Ground-state bootstrap of an anharmonic well in a magnetic field

A spinless particle of unit mass and charge moves in ℝ³, with ħ = 1, in a uniform field B = 1 along z. H = ½(p − A)² + V, with A = ½B(−y, x, 0) and
  V = −x² + x⁴ − y² + y⁴ + 0.5z² + 0.1z⁴ − 0.25x²y² + 0.5x²z² − 0.5xz.
Bound the ground energy E₀ on both sides.

Bounds, including those on V and trial energies, are rounded outwards (lower ones down, upper ones up). Widths, growth factors and percentages come from the printed numbers, and keep two significant digits.

Expanded,
  H = 0.5p_x² + 0.5p_y² + 0.5p_z² − 0.5xp_y + 0.5yp_x + x⁴ − 0.25x²y² + 0.5x²z² + y⁴ + 0.1z⁴ − 0.875x² − 0.5xz − 0.875y² + 0.5z².
Means are averaged over the symmetries y → −y with complex conjugation; (x, y, z) → (−x, −y, −z). The equations of motion are
  i[H, x] = p_x + 0.5y
  i[H, y] = p_y − 0.5x
  i[H, z] = p_z
  i[H, p_x] = 0.5p_y − 4x³ + 0.5xy² − xz² + 1.75x + 0.5z
  i[H, p_y] = −0.5p_x + 0.5x²y − 4y³ + 1.75y
  i[H, p_z] = −x²z − 0.4z³ + 0.5x − z
and stationarity gives
  O = xy: ⟨xp_y⟩ + ⟨yp_x⟩ − 0.5⟨x²⟩ + 0.5⟨y²⟩ = 0
  O = xp_x: ⟨p_x²⟩ + 0.5⟨xp_y⟩ + 0.5⟨yp_x⟩ − 4⟨x⁴⟩ + 0.5⟨x²y²⟩ − ⟨x²z²⟩ + 1.75⟨x²⟩ + 0.5⟨xz⟩ = 0
  O = yp_y: ⟨p_y²⟩ − 0.5⟨xp_y⟩ − 0.5⟨yp_x⟩ + 0.5⟨x²y²⟩ − 4⟨y⁴⟩ + 1.75⟨y²⟩ = 0
  O = zp_z: ⟨p_z²⟩ − ⟨x²z²⟩ − 0.4⟨z⁴⟩ + 0.5⟨xz⟩ − ⟨z²⟩ = 0
No operator lowers the ground energy, so ⟨O†[H, O]⟩ ≥ 0:
  O = x − iy: −⟨xp_y⟩ + ⟨yp_x⟩ + 0.5⟨x²⟩ + 0.5⟨y²⟩ + 1 ≥ 0
  O = p_x + ip_y: −0.5⟨p_x²⟩ − 0.5⟨p_y²⟩ + 4⟨x³p_y⟩ + 0.5⟨x²yp_x⟩ − 0.5⟨xy²p_y⟩ + ⟨xz²p_y⟩ − 4⟨y³p_x⟩ − 1.75⟨xp_y⟩ + 1.75⟨yp_x⟩ − 0.5⟨zp_y⟩ + 5.75⟨x²⟩ + 5.75⟨y²⟩ + 0.5⟨z²⟩ − 1.75 ≥ 0
  O = p_x − ip_y: 0.5⟨p_x²⟩ + 0.5⟨p_y²⟩ − 4⟨x³p_y⟩ − 0.5⟨x²yp_x⟩ + 0.5⟨xy²p_y⟩ − ⟨xz²p_y⟩ + 4⟨y³p_x⟩ + 1.75⟨xp_y⟩ − 1.75⟨yp_x⟩ + 0.5⟨zp_y⟩ + 5.75⟨x²⟩ + 5.75⟨y²⟩ + 0.5⟨z²⟩ − 1.75 ≥ 0
  O = p_x − ix: −⟨p_x²⟩ + 0.5⟨xp_y⟩ − 0.5⟨yp_x⟩ − 4⟨x⁴⟩ + 0.5⟨x²y²⟩ − ⟨x²z²⟩ + 7.75⟨x²⟩ + 0.5⟨xz⟩ − 0.25⟨y²⟩ + 0.5⟨z²⟩ − 0.375 ≥ 0
  O = p_z − iz: −⟨p_z²⟩ − ⟨x²z²⟩ − 0.4⟨z⁴⟩ + 0.5⟨x²⟩ + 0.5⟨xz⟩ − 0.4⟨z²⟩ + 1 ≥ 0
Products of x and p are Weyl-ordered.

The lowest Landau level and V ≥ −0.618, which a sum of squares proves, give E₀ ≥ −0.118. With mixed moments, H equals 0.55 + Σ v†Gv, where the positive pivots of G's Gaussian elimination show that it is a sum of squares:
  v = (z², y², x², 1), G = [0.1, 0, 0.25, −0.1945; 0, 1, −0.125, −0.5875; 0.25, −0.125, 1, −0.634; −0.1945, −0.5875, −0.634, 0.911], pivots ≈ 0.10, 1.0, 0.36, 0.051
    v†Gv = x⁴ − 0.25x²y² + 0.5x²z² + y⁴ + 0.1z⁴ − 1.268x² − 1.175y² − 0.389z² + 0.911
  v = (ip_z, p_y, ip_x, z, iy, x), G = [0.5, −0.037, 0, 0.655, 0, −0.122; −0.037, 0.5, −0.312, 0, −0.383, −0.25; 0, −0.312, 0.5, −0.104, 0.25, 0.423; 0.655, 0, −0.104, 0.889, −0.039, −0.25; 0, −0.383, 0.25, −0.039, 0.3, 0.207; −0.122, −0.25, 0.423, −0.25, 0.207, 0.393], pivots ≈ 0.50, 0.50, 0.30, 0.0084, 0.0046, 0.0048
    v†Gv = 0.5p_x² + 0.5p_y² + 0.5p_z² − 0.5xp_y + 0.5yp_x + 0.393x² − 0.5xz + 0.3y² + 0.889z² − 1.461
So E₀ ≥ 0.55.

By themselves, squares O†O with O above weight 2 add nothing, since their leading terms can't cancel. They count in the rows that impose both ⟨O†O⟩ ≥ 0 and ⟨O†[H, O]⟩ ≥ 0. The weights are 1 for x, y and z and 2 for each momentum. The table has the least and greatest ⟨H⟩ that the constraints allow, for all O up to a weight, from exactly checked semidefinite duals. The width between them is relative to E₀ − min V ≈ 1.97.

constraints | free moments | lower | upper | width | seconds
squares only | 21 | 0.61 | none | — | 0.03
both, weight 2 | 20 | 0.61 | 2.02 | 0.72 | 0.07
both, weight 3 | 56 | 1.332 | 1.54 | 0.11 | 0.4
both, weight 4 | 121 | 1.35009 | 1.3573 | 0.0037 | 5
both, weight 5 | 245 | 1.3502886 | 1.350328 | 2.0×10⁻⁵ | 57

A trial state with 24 oscillator states a mode gives E₀ ≤ 1.3502914. With constraints left out at weight 4, each bound's distance from the opposite end of the best interval, [1.3502886, 1.3502914], grows by the factor in brackets:

restriction | lower | upper
momenta appear in no product | 1.316 (×170) | 2.02 (×96)
no product of two momenta | 1.3489 (×6.9) | 1.3602 (×1.4)
no O above weight 2 mixes variables | 1.333 (×86) | 1.434 (×12)
⟨O†[H, O]⟩ ≥ 0 only to weight 3, stationarity kept | 1.332 (×91) | 1.54 (×27)
⟨O†O⟩ only to weight 3 | 1.337 (×66) | 1.46 (×16)

With ⟨H⟩ at most the trial state's energy, the constraints bound other means, beside uncertified values.

mean of | certified at weight 4 | an optimum with squares only
L = xp_y − yp_x | [0.0093, 0.0104] | 0.0076
x² + y² | [0.7437, 0.7456] | 1.28
x² − y² | [−0.0187, −0.0167] | −0.049
(x² + y²)² | [0.9857, 0.9898] | 1.63

The trial states (x + iy)ᵐ exp(−(x² + y²)/4v − z²/1.48) have energies
  m = 0: 0.25/v + 2086459/3700000 − 1.565v + 5.75v² ≤ 1.432 at v = 0.33
  m = 1: 0.5/v + 236459/3700000 − 3.13v + 17.25v² ≤ 2.326 at v = 0.28
At B = 0, weight 4 and a trial state put the ground energy in [1.25766, 1.25780], so the diamagnetic shift is in [0.092488, 0.092632]. Keeping the zero-field state adds B²⟨x² + y²⟩/8 ≈ 0.09681, which is 4.5% above the shift's upper bound. In other fields, at weight 4:

B | E₀ | ⟨xp_y − yp_x⟩
0.5 | [1.2811, 1.2875] | [0.0020, 0.0095]
1.5 | [1.4607, 1.4690] | [0.011, 0.025]
2 | [1.6073, 1.6160] | [0.015, 0.034]